Ground-state bootstrap of a circuit of four Josephson junctions on three islands

Superconducting islands 1, 2 and 3 and the ground, 0, are joined by the junctions 1–0, 1–2 (flux phase π/2), 1–3 (area 0.5) and 2–0 (area 2, two pairs at a time). A junction of the default area, 1, has capacitance C and Josephson energy 1, in units of e²/2C. A further capacitance 0.5C joins each of 1–2 and 2–3. H = 4nᵀc⁻¹n + V, where c is the capacitance matrix in units of C, nⱼ = −i ∂/∂φⱼ counts Cooper pairs, with no cut-off, and
  V = −cos φ₁ − 0.5 cos(φ₁ − φ₃) + sin(φ₁ − φ₂) − 2 cos 2φ₂.
Bound the ground energy E₀ on both sides.

Bounds are rounded outwards (lower ones down, upper ones up). Gaps and growth factors come from the printed numbers.

Here c = [3, −1.5, −0.5; −1.5, 4, −0.5; −0.5, −0.5, 1], so the charging energy is (60n₁² + 56n₁n₂ + 88n₁n₃ + 44n₂² + 72n₂n₃ + 156n₃²)/29. The ground state is invariant under (φ₁, φ₂, φ₃) → (−φ₁, −φ₂ + π, −φ₃). For an angle θ, write i[H, θ] = 2κm with [θ, m] = i, and V′ = i[m, V]. The stationarity of m sin tθ is the recursion 2κt⟨m cos tθ m⟩ = ⟨V′ sin tθ⟩ − ½κt³⟨cos tθ⟩. For instance, at t = 1:
  θ = φ₁: κ = 60/29, m = (15n₁ + 7n₂ + 11n₃)/15, V′ = (15 sin φ₁ + 2 sin(φ₁ − φ₃) + 8 cos(φ₁ − φ₂) + 28 sin 2φ₂)/15
    ⟨m cos θ m⟩ = (435 − 900⟨cos φ₁⟩ + 232⟨sin φ₂⟩ + 58⟨cos φ₃⟩ − 435⟨cos 2φ₁⟩ − 58⟨cos(2φ₁ − φ₃)⟩ + 232⟨sin(2φ₁ − φ₂)⟩ − 812⟨cos(φ₁ + 2φ₂)⟩ + 812⟨cos(φ₁ − 2φ₂)⟩)/3600
  θ = φ₁ − φ₃: κ = 128/29, m = 0.125n₁ − 0.0625n₂ − 0.875n₃, V′ = 0.125 sin φ₁ + 0.5 sin(φ₁ − φ₃) + 0.1875 cos(φ₁ − φ₂) − 0.25 sin 2φ₂
    ⟨m cos θ m⟩ = (232 + 58⟨cos φ₃⟩ − 2048⟨cos(φ₁ − φ₃)⟩ + 87⟨sin(φ₂ − φ₃)⟩ − 58⟨cos(2φ₁ − φ₃)⟩ − 232⟨cos(2φ₁ − 2φ₃)⟩ + 87⟨sin(2φ₁ − φ₂ − φ₃)⟩ + 116⟨cos(φ₁ + 2φ₂ − φ₃)⟩ − 116⟨cos(φ₁ − 2φ₂ − φ₃)⟩)/8192

For a real periodic F, H is the local energy ε = (H exp F)/exp F plus a positive form in the operators ∂ⱼ − ∂ⱼF. Take
  F = 0.37 cos φ₁ + 0.11 cos(φ₁ − φ₃) − 0.43 sin(φ₁ − φ₂) + 0.22 cos 2φ₂
  ∂₁F = −0.37 sin φ₁ − 0.11 sin(φ₁ − φ₃) − 0.43 cos(φ₁ − φ₂)
  ∂₂F = 0.43 cos(φ₁ − φ₂) − 0.44 sin 2φ₂
  ∂₃F = 0.11 sin(φ₁ − φ₃)
  ε = (−67891 − 34000 cos φ₁ − 25456 sin φ₂ − 3256 cos φ₃ + 20535 cos 2φ₁ + 15136 sin(φ₁ + φ₂) − 2100 cos(φ₁ − φ₃) + 41800 sin(φ₁ − φ₂) − 96400 cos 2φ₂ − 5676 sin(φ₂ − φ₃) + 3256 cos(2φ₁ − φ₃) − 25456 sin(2φ₁ − φ₂) + 22792 cos(φ₁ + 2φ₂) − 22792 cos(φ₁ − 2φ₂) + 3872 cos(2φ₁ − 2φ₃) − 5676 sin(2φ₁ − φ₂ − φ₃) − 22188 cos(2φ₁ − 2φ₂) − 1936 cos(φ₁ + 2φ₂ − φ₃) + 1936 cos(φ₁ − 2φ₂ − φ₃) − 15136 sin(φ₁ − 3φ₂) + 21296 cos 4φ₂)/145000
A sum of squares proves ε ≥ −1.5, so E₀ ≥ −1.5.

At level L, an operator O combines products of up to L of V's exponentials, and of up to L − 1 with one nⱼ. Every state has ⟨O†O⟩ ≥ 0, and the ground state is stationary and has ⟨O†[H, O]⟩ ≥ 0 too. The least and greatest ⟨H⟩ that they allow bound E₀, by exactly checked semidefinite duals. The gap is from the lower bound to the best trial energy, relative to the energy gained from V, −E₀ ≈ 0.824.

L | operators | lower, from ⟨O†O⟩ alone | lower | upper | gap | seconds
1 | 12 | −1.549 | −1.254 | none | 0.52 | 0.1
2 | 68 | −0.857 | −0.8292 | 1.407 | 0.0061 | 13

Trial states give E₀ ≤ −0.563 (a product state) and E₀ ≤ −0.8242 (all |nⱼ| ≤ 9). The bootstrap's upper bound can't pass about 0.12, the ground energy with n shifted by (0.5, 0.5, 0.5), whose commutators are the same. With constraints left out at level 2:

restriction | lower | distance from the best trial energy grows by
no exponential multiplies an nⱼ | −0.862 | ×7.6
no new operator uses φ₁ | −0.880 | ×11
no new operator uses φ₁ − φ₂ | −0.881 | ×11

The constraints bound other means too. The last two columns are uncertified.

mean of | certified at level 2, with ⟨H⟩ ≤ the trial energy | an optimum of ⟨O†O⟩ ≥ 0 at level 1 | product state
cos φ₁ | [0.371, 0.433] | 0.64 | 0.44
sin(φ₁ − φ₂) | [−0.496, −0.432] | −0.66 | −0.049
cos(φ₁ − φ₃) | [0.1118, 0.1212] | 0.22 | 0.018
cos 2φ₂ | [0.285, 0.324] | 0.47 | 0.29

Second-order perturbation theory gives −0.9016, which is provably too low.